Closed-form bounds for a 16-site piece of the square lattice in the Hubbard model

The sites, with one orbital each, lie on a square grid:

     1   2
     3   4   5   6   7
 8   9  10  11  12  13
        14  15  16

The 22 nearest-neighbour bonds are 1–2, 3–4–5–6–7, 8–9–10–11–12–13, 14–15–16, 1–3, 2–4, 3–9, 4–10, 5–11, 6–12, 7–13, 10–14, 11–15 and 12–16. The Hamiltonian is H = −t Σ hᵢⱼ + U Σ nᵢ↑nᵢ↓, where hᵢⱼ = Σσ (c†ᵢσ cⱼσ + h.c.) hops along a bond. Here t = 1 and U = 3, so energies are in units of t.

We bracket E₀, the lowest energy of this finite lattice model with 16 electrons, from the bond graph and its spectrum. Working figures are rounded, while bounds come from interval arithmetic.

Bounds are rounded outwards (lower ones down, upper ones up), and working figures to the nearest. Gaps and percentages come from the printed bounds, and a percentage after “at least” is rounded down.

The graph is bipartite, with the eight sites 1, 4, 6, 9, 11, 13, 14 and 16 on one sublattice and eight on the other, so by Lieb's theorem the ground state has spin 0. Its adjacency matrix A has two zero eigenvalues, and the others are ±x, where y = x² solves y⁷ − 22y⁶ + 172y⁵ − 607y⁴ + 1019y³ − 780y² + 220y − 12 = 0. So x = 3.1046, 2.3767, 1.8066, 1.2691, 1.1478, 0.6710 and 0.2659. Dropping the repulsion gives E₀ ≥ −2Σx ≥ −21.284.

Langer and Mattis's bound splits H − 12 by spin, into two copies of Tσ + 0.75Σsᵢ(nᵢσ − ½), where Tσ is one spin's hopping and sᵢ = 2nᵢ,−σ − 1 = ±1 is conserved. With s the diagonal matrix of those signs, each is at least −½tr√(A² + 0.5625 − 0.75(As + sA)). Changing sign on one sublattice reverses only the last term, so by concavity it can be dropped:
E₀ ≥ 12 − tr√(A² + 0.5625) ≈ 12 − 2(3.1939 + 2.4922 + 1.9561 + 1.4741 + 1.3711 + 1.0064 + 0.7957) − 2×0.75 = −14.0790, and the certified bound is E₀ ≥ −14.080.

Counting closed walks avoids the eigenvalues. From tr A² = 44, Jensen's inequality gives E₀ ≥ 12 − 16√(11/4 + 0.5625) ≥ −17.121. The graph has 22 bonds, 45 two-bond paths, 93 three-bond paths, 21 three-armed stars, seven 4-cycles, 35 tailed 4-cycles and seven 6-cycles, so tr A⁴ = 2×22 + 4×45 + 8×7 = 280 and tr A⁶ = 2×22 + 12×45 + 6×93 + 12×21 + 48×7 + 12×35 + 12×7 = 2234. The Gauss rule with these moments of y = x² has nodes at the roots of 106y² − 976y + 829, 0.9467 and 8.2608, with weights 12.0552 and 3.9448. It can only overestimate √(y + 0.5625), whose fourth derivative is negative, so E₀ ≥ −14.528, which recovers 85% of the 3.041 that Jensen lost.

For upper bounds, let the two spins fill the negative levels of −A with opposite staggered potentials ±Δ. At Δ = 1, with ω = √(x² + Δ²), each eigenvalue ±x contributes −x²/ω to the hopping energy and Δ/ω to the total staggered moment.

x | eigenvalues | ω | x²/ω | Δ/ω
3.1046 | 2 | 3.2617 | 2.9551 | 0.3066
2.3767 | 2 | 2.5785 | 2.1907 | 0.3878
1.8066 | 2 | 2.0649 | 1.5806 | 0.4843
1.2691 | 2 | 1.6157 | 0.9969 | 0.6189
1.1478 | 2 | 1.5223 | 0.8654 | 0.6569
0.6710 | 2 | 1.2043 | 0.3739 | 0.8304
0.2659 | 2 | 1.0347 | 0.0683 | 0.9665
0.0000 | 2 | 1.0000 | 0.0000 | 1.0000

The hopping energy is −18.0618, and the moment per site is m = 0.65643. Each site's double occupancy is (1 − mᵢ²)/4, and uneven moments only lower the total, so this spin-density wave's repulsion is at most 12(1 − m²) ≈ 6.8292, and E₀ ≤ −11.232. A self-consistent unrestricted determinant reaches −11.281, with |n↑ − n↓| = 0.80 (8), 0.71 (2, 13), 0.70 (1, 16), 0.69 (7, 14), 0.65 (3), 0.64 (6), 0.62 (11), 0.61 (15), 0.59 (5), 0.57 (4, 12), 0.55 (10) and 0.54 (9) on the sites in brackets.

A product of singlets puts the two-electron ground state on 1–3, 2–4, 5–6, 7–13, 8–9, 10–14, 11–15 and 12–16 (1.5 − √6.25 = −1.0000 each). The other 14 bonds average to zero, so E₀ ≤ −8.000.

With the unrestricted determinant, −14.080 ≤ E₀ ≤ −11.281, a gap of 25% of that state's binding energy from separate sites. A matrix-product state of bond dimension 200 reaches −12.392, so at least 39% of that gap is on the upper side. Redoing the closed-form constructions at other U gives:

U | E₀ ≥ | ≤ spin-density wave | ≤ product of singlets | gap to the best of these
0.5 | −19.659 | −19.324 | −14.124 | 1.7%
1 | −18.255 | −17.406 | −12.492 | 4.9%
2 | −15.934 | −13.935 | −9.888 | 14%
4 | −12.565 | −9.254 | −6.627 | 36%
8 | −8.593 | −5.221 | −3.777 | 65%
16 | −5.056 | −2.712 | −1.969 | 86%